Proving the ground-state spin of a wheel with 6 spokes as a site energy varies

The seven sites have one orbital each, and the 12 bonds are 1–2–…–7, 1–6, 1–7, 2–7, 3–7, 4–7 and 5–7. The Hamiltonian is H = −t Σ hᵢⱼ + U Σ nᵢ↑nᵢ↓, where hᵢⱼ = Σσ (c†ᵢσ cⱼσ + h.c.) hops along a bond. Here t = 1 and U = 4, so energies are in units of t.

Let H(λ) be this Hamiltonian with the energy of sites 1, 2 and 3 lowered by λ. E(S) is the finite model's lowest energy with nine electrons and total spin S. Which spin is lowest at each point of 0 ≤ λ ≤ 2?

Lower bounds are rounded down, intervals where the spin is proved are rounded inwards, and those that contain a crossing outwards. Percentages come from the printed intervals.

Values on a grid prove nothing in between, but each E is a minimum of functions linear in λ, and so is concave. It therefore lies above the chord through any two lower bounds, between their points, and below the straight line ⟨H(λ)⟩ of any one trial state, whose slope is that state's occupation of the shifted sites, with a minus sign. The lower bounds below come from verified Cholesky factorizations (the numbers of multiplets are 490 for S = 1/2 and 224 for S = 3/2; 0.2 s in all), and the lines from the lowest state at each point, rounded upwards.

λ | E(1/2) ≥ | line above E(1/2) | E(3/2) ≥ | line above E(3/2) | other spins ≥
0 | 1.9090 | 1.9091 − 3.9137λ | 1.7802 | 1.7803 − 3.8595λ | 3.3542
0.6 | −0.5302 | 1.9982 − 4.2137λ | −0.5982 | 1.8441 − 4.0703λ | 0.9765
1 | −2.2527 | 2.1433 − 4.3959λ | −2.2556 | 1.9617 − 4.2172λ | −0.6850
1.2 | −3.1404 | 2.2354 − 4.4796λ | −3.1064 | 2.0425 − 4.2906λ | −1.5367
2 | −6.8490 | 2.7329 − 4.7909λ | −6.6488 | 2.459 − 4.5538λ | −5.0616

The lines above E(1/2) from λ = 1.2 and 2 meet at λ ≈ 1.5981368, at a height of −4.9236. The nearest rival chord, under E(3/2), is at −4.8693 there and clears both ends too, so S = 1/2 on that whole interval. Between λ = 1 and 1.2, the chord under E(1/2) minus the line 1.9617 − 4.2172λ above E(3/2) goes from 0.0028 to −0.04146, which gives S = 3/2 from 1 up to 1.012. Between λ = 1.2 and 1, the chord under E(3/2) minus the line 2.2354 − 4.4796λ above E(1/2) goes from 0.03372 to −0.0114, which gives S = 1/2 from 1.2 down to 1.051. The points were chosen one at a time, each near the middle of a long stretch that was still open. Using every interval's chords and the lines from its two ends, they decide this much:

point added | proved | share of the range left open
0 and 2 | S = 3/2 on (0, 0.24); S = 1/2 on (1.66, 2) | 71%
1 | S = 3/2 on (0, 0.42) and (0.95, 1); S = 1/2 on (1.5, 2) | 52%
0.6 | S = 3/2 on (0, 1); S = 1/2 on (1.5, 2) | 25%
1.2 | S = 3/2 on (0, 1.012); S = 1/2 on (1.022, 2) | 0.50%

The quartet and the doublet cross somewhere in 1.012 ≤ λ ≤ 1.022. At λ = 1 their lines' slopes are −4.2172 and −4.3959, so raising λ favours the doublet.